Three proposed lower bounds for Sn³⁹⁺

In atomic units and in the continuum, eleven electrons around a fixed charge 50 have H = Σ (pᵢ²/2 − 50/rᵢ) + Σ 1/rᵢⱼ, with 55 pairs. E is the lowest energy.
Test these claims.
(a) The shells hold 2, 8, 1. Drop the repulsion within each shell, and let the lower shells screen the nucleus: E ≥ −2·50²/2 − 8·48²/8 − 1·40²/18.
(b) The repulsion is at least the Hartree energy, and so at least its tangent at a cloud with potential 11(1/r − 20/(e^(20r) − 1)), whose self-energy is below 11²·20/7. The screened levels sum to at least −4382.4, so E ≥ −4382.4 − 11²·20/7.
(c) Bazley's projection gives a pair a repulsion of at least 160/7, from ⟨r₁₂⟩ = 7/160. With 55 pairs added to the bare shells, E ≥ −1250·(2 + 8/4 + 1/9) + 55·160/7.

Final and intermediate bounds are rounded outwards (lower ones down, upper ones up) unless marked otherwise, with their coefficients rounded in the safe direction. The gap comes from the printed bounds.

1. A trial state. For this bound, take the filling 1s² 2p⁶ 2s² 3s¹, which needn't be the atom's own. Average over determinants and drop exchange. By Newton's theorem each pair repels by at most ⟨1/r⟩ of its later member, so each subshell sees a point charge Z* and can be hydrogenic. Within a nodeless one there is a further factor 1 − C(4n, 2n)/16ⁿ, at most 5/8 for 1s and 0.73 for 2p. Some combination of hydrogenic 1s, 2s and 3s is orthogonal to the 1s and 2s already chosen, and serves as 3s with energy at most −Z*²/18; likewise for 2s.
1s²: Z* = 50 − 5/16 = 49.6875, energy −2·49.6875²/2 ≤ −2468.8
2p⁶: Z* = 50 − 2 − 2.5·0.73 = 46.175, energy −6·46.175²/8 ≤ −1599.0
2s²: Z* = 50 − 8 − 0.5 = 41.5, energy −2·41.5²/8 ≤ −430.5
3s¹: Z* = 50 − 10 = 40, energy −40²/18 ≤ −88.8
The sum gives E ≤ −4587.1.

2. A bound that holds. The bare shells give −1250·(2 + 8/4 + 1/9) ≥ −5138.9. Let v = δ/(e^(δr) − 1). Lowering the centrifugal 1/r² to v² + δv makes −50v solvable (Eckart), with levels −(50/n − nδ/2)²/2 for all ℓ < n. Once n²δ ≥ 100 a level counts as 0, which is higher. Their filled sum is at least
S = −(50 − δ/2)² − 4(25 − δ)² = −5000 + 250δ − 17δ²/4, if δ ≥ 100/9, which unbinds n = 3 and leaves 1 of the 11 at zero energy.
A cloud with potential Q(1/r − v) turns p²/2 − 50/r into Q/50 of the screened operator plus 1 − Q/50 of the bare one, and each is filled separately. The kernel (1 − e^(−μr))/r < 1/r is positive definite, and completing its square about a potential u(r)/r with u(0) = 0 gives Σ 1/rᵢⱼ ≥ Σ u(rᵢ)/rᵢ − ½∫(u′² + u″²/μ²)dr − 11μ/2. For u = Q(1 − rv) the integral term is Q²(δ + δ³/(5μ²))(15 − π²)/36, and (15 − π²)/36 < 1/7. The rows show the best Q from a scan of integers, and one other.
Q = 11, μ = 1.1δ: E ≥ (11/50)S − (39/50)·5138.9 − (121/7 + 121/(35·1.1²) + 11·1.1/2)δ ≥ −5108.4 + 28.80δ − 0.935δ², at least −4886.8 for δ = 15.
Q = 12, μ = 1.1δ: E ≥ (6/25)S − (19/25)·5138.9 − (144/7 + 144/(35·1.1²) + 11·1.1/2)δ ≥ −5105.6 + 29.97δ − 1.02δ², at least −4885.6 for δ = 15.

3. The claims.
(a) comes to −4892.8 (rounded up). That's true, as E ≥ −4885.6, but the argument fails. A point charge at the nucleus can repel more than the electron that it stands for: 1/r₁₂ ≥ 1/r₂ fails whenever electron 1 is on the far side.
(b) comes to about −4728.1, which the bounds here don't decide. The argument fails. The Hartree energy counts 11²/2 pairs where there are 55, and knows nothing of exchange or correlation. Step 2 pays for that through μ.
(c) comes to −3881.8 (rounded down), and is false: the trial state lies at least 705.3 below it. The projection only counts pairs with both electrons in 1s, and at most one of the 55 is there.

Result: −4885.6 ≤ E ≤ −4587.1. The gap is 6.5% of the trial state's total binding, 4587.1.